Casimir bounds for Mn₁₃ as a 13-site fragment of the face-centred cubic lattice

All 13 sites are Mn³⁺ (s = 2). H = Σ J Sᵢ·Sⱼ over 29 bonds (model values, cm⁻¹):
J = 4 on 1–2, 1–3, 1–4, 2–3, 2–5, 2–6, 2–8, 3–4, 3–6, 3–7, 3–8, 4–8, 5–6, 5–9, 5–10, 5–12, 6–7, 6–8, 6–10, 6–11, 6–12, 7–11, 8–12, 9–10, 9–13, 10–11, 10–12, 10–13, 12–13
Bound E₀, the lowest of its 1.2×10⁹ energies, by splitting H into solvable pieces.

Bounds, including those in the coupled state's steps, are rounded outwards (lower ones down, upper ones up). Gaps, the slack and its shares come from the printed numbers.

If H is a sum of pieces, E₀ is at least the sum of their lowest eigenvalues. S(A) sums the spins on the sites A, so S(A)² = Σ s(s+1) + 2Σ Sᵢ·Sⱼ. Two such spins of sizes a and b, coupled to c (written a ⊗ b → c), have S(A)·S(B) = [c(c+1) − a(a+1) − b(b+1)]/2. Images are under the 4 symmetries generated by (1 4)(2 8)(5 12)(9 13) and (1 9)(2 5)(3 10)(4 13)(7 11)(8 12).

Minimizing each bond, E₀ ≥ −29×4×2×(2 + 1) = −696. That would need S₆·S(2,3,5,7,8,10,11,12) = −8×6 = −48, below its minimum −34.

A star is a site with some of its neighbours. A linear program shares the couplings among stars:
  2 S₆·S(2,3,5,7,8,10,11,12) ≥ −2×2×(16 + 1) = −68
  2 S₃·S(1,2,4,6,7,8) ≥ −2×2×(12 + 1) = −52; likewise S₁₀·S(5,6,9,11,12,13)
  2 S₂·S(1,3,5,6,8) ≥ −2×2×(10 + 1) = −44; likewise S₅·S(2,6,9,10,12), S₈·S(2,3,4,6,12) and S₁₂·S(5,6,8,10,13)
  2 S₁·S(2,3,4) ≥ −2×2×(6 + 1) = −28; likewise S₄·S(1,3,8), S₉·S(5,10,13) and S₁₃·S(9,10,12)
  2 S₇·S(3,6,11) ≥ −2×2×(6 + 1) = −28; likewise S₁₁·S(6,7,10)
Pairs in several pieces get their full J: 2×2 = 4 on 1–2, 1–3, 1–4, 2–3, 2–5, 2–6, 2–8, 3–6, 3–7, 6–7, 7–11 (and pairs equivalent by symmetry). So E₀ ≥ −68 − 2×52 − 4×44 − 4×28 − 2×28 = −516. No weights do better: ⟨Sᵢ·Sⱼ⟩ = −4 on 1–2, 1–3, 2–5, 3–6, 3–7, 6–7; −6 on 1–4, 7–11; −5 on 2–3; −4.5 on 2–6, 2–8 (and images) obeys all such inequalities at this energy. But it makes S(2,3,6,8)² = 24 + 2×(−2×5 − 3×4.5 − 4) = −31, below its minimum 0.

Adding triangles and tetrahedra:
  S₂·S(1,5,8) ≥ −2×(6 + 1) = −14; likewise S₅·S(2,9,12), S₈·S(2,4,12) and S₁₂·S(5,8,13)
  S(2,3,6,8)² ≥ 0; likewise S(5,6,10,12)²
  S₁·S(2,4) ≥ −2×(4 + 1) = −10; likewise S₄·S(1,8), S₉·S(5,13) and S₁₃·S(9,12)
  S(1,2,3)² ≥ 0; likewise S(3,4,8)², S(5,9,10)² and S(10,12,13)²
  S(1,3,4)² ≥ 0; likewise S(9,10,13)²
  S(2,5,6)² ≥ 0; likewise S(6,8,12)²
  S(3,6,7)² ≥ 0; likewise S(6,10,11)²
  S(6,7,11)² ≥ 0
  S₇·S(3,11) ≥ −2×(4 + 1) = −10; likewise S₁₁·S(7,10)
  S₃·S₇ ≥ −2×(2 + 1) = −6; likewise S₁₀·S₁₁
Pairs in several pieces get their full J: 2 + 2×1 = 4 on 1–2, 1–4, 2–5, 2–8, 3–7, 7–11; 2×2 = 4 on 1–3, 2–3, 2–6, 3–6, 6–7 (and pairs equivalent by symmetry). Subtract the squares' s(s+1) terms, 41×6 = 246. So E₀ ≥ −4×14 − 4×10 − 2×10 − 2×6 − 246 = −374. Bicliques such as S(1,8)·S(2,3,4) gain nothing.

Any state's mean energy bounds E₀ from above. A collinear state with 2, 4, 6, 7, 9, 12 down frustrates 1–3, 2–6, 3–8, 5–10, 6–7, 6–12, 10–11, 10–13 and gives −21×16 + 8×16 = −208. In a coupled state Sᵢ acts as gᵢS(A) (projection theorem), with g = 1 at first. Joining A to B adds the energy K times the product S(A)·S(B), where K = Σ J gᵢgⱼ over the bonds between them:
  Align S(2,4) to 4: g = 1/2.
  Align S(3,11) to 4: g = 1/2.
  Align S(5,13) to 4: g = 1/2.
  S(3,11) with S₆, 4 ⊗ 2 → 3: product (12 − 20 − 6)/2 = −7, K = 2×4×(1/2) = 4, energy −28; g scales by (20 − 7)/12 = 13/12 and −1/12.
  S(3,6,11) with S₇, 3 ⊗ 2 → 1: product (2 − 12 − 6)/2 = −8, K = 2×4×(13/24) + 4×(−1/12) = 4, energy −32; g scales by (12 − 8)/2 = 2 and −1.
  S₁ with S(2,4), 2 ⊗ 4 → 2: product (6 − 6 − 20)/2 = −10, K = 2×4×(1/2) = 4, energy −40; g scales by (6 − 10)/6 = −2/3 and 5/3.
  S(1,2,4) with S₁₂, 2 ⊗ 2 → 4: product (20 − 6 − 6)/2 = 4, K = 0, energy 0; g scales by 1/2 and 1/2.
  S(3,6,7,11) with S₁₀, 1 ⊗ 2 → 1: product (2 − 2 − 6)/2 = −3, K = 4×(−1/6) + 4×(13/12) = 11/3, energy −11; g scales by (2 − 3)/2 = −1/2 and 3/2.
  S(3,6,7,10,11) with S(5,13), 1 ⊗ 4 → 4: product (20 − 2 − 20)/2 = −1, K = 4×(1/12)×(1/2) + 2×4×(1/2)×(3/2) = 37/6, energy −37/6; g scales by (2 − 1)/20 = 1/20 and 19/20.
  S(3,5,6,7,10,11,13) with S₉, 4 ⊗ 2 → 2: product (6 − 20 − 6)/2 = −10, K = 2×4×(19/40) + 4×(3/40) = 4.1, energy −41; g scales by (20 − 10)/6 = 5/3 and −2/3.
  S(3,5,6,7,9,10,11,13) with S₈, 2 ⊗ 2 → 4: product (20 − 6 − 6)/2 = 4, K = 4×(−13/288) + 4×(1/144) = −11/72, energy −11/18; g scales by 1/2 and 1/2.
  S(1,2,4,12) with S(3,5…11,13), 4 ⊗ 4 → 0: product (0 − 20 − 20)/2 = −20, K = 2161/432, energy < −100.046.
So E₀ ≤ −28 − 32 − 40 − 11 − 37/6 − 41 − 11/18 − 100.046 < −258.82, with S = 0.

method | certified E₀ | relative gap to −282.48
29 bonds | ≥ −696.00 | 146%
+ 489 stars | ≥ −516.00 | 83%
+ 21 triangles and tetrahedra | ≥ −374.00 | 32%
+ 51 bicliques | ≥ −374.00 | 32%
+ mixtures of S(A)², S(B)², S(A)·S(B) on pairs, ≤ 6 connected sites, stars or bicliques (0.3 s) | ≥ −307.12 | 8.7%
SDP, ⟨O†O⟩ ≥ 0 for O linear in the spins (26 moments, <0.1 s) | ≥ −358.41 | 27%
SDP, O quadratic (859 moments, 1 s) | ≥ −289.66 | 2.5%
collinear | ≤ −208.00 | 26%
coupled | ≤ −258.82 | 8.4%
matrix-product state (80 multiplets kept, S = 0, 4 s) | ≤ −282.48 | 0

Uncertified ⟨Sᵢ·Sⱼ⟩, averaged over images, in the matrix-product state (coupled state in brackets): −4.24 (−4.47) on 1–2, −1.33 (−0.37) on 1–3, −4.19 (−4.88) on 1–4, −0.68 (−0.34) on 2–3, −4.21 (−4.15) on 2–5, −0.61 (−0.02) on 2–6, −3.92 (−4.06) on 2–8, −2.25 (−1.50) on 3–6, −3.78 (−3.79) on 3–7, −0.95 (−1.42) on 6–7, −4.60 (−4.33) on 7–11. The last split's slack, −282.48 + 374 = 91.52, divides among its pieces by how far their means in that state (from unrounded correlations) exceed their minima:
piece | mean | minimum | share with images
S(1,2,3)² | 5.5 | 0 | 24%
S(2,5,6)² | 7.1 | 0 | 16%
S(2,3,6,8)² | 6.5 | 0 | 14%
S(1,3,4)² | 4.3 | 0 | 9%
S(3,6,7)² | 4.0 | 0 | 9%
S₂·S(1,5,8) | −12.4 | −14 | 7%
S₁·S(2,4) | −8.4 | −10 | 7%
S(6,7,11)² | 5.0 | 0 | 5%
S₃·S₇ | −3.8 | −6 | 5%
S₇·S(3,11) | −8.4 | −10 | 3%
Rounding makes the shares total 99%.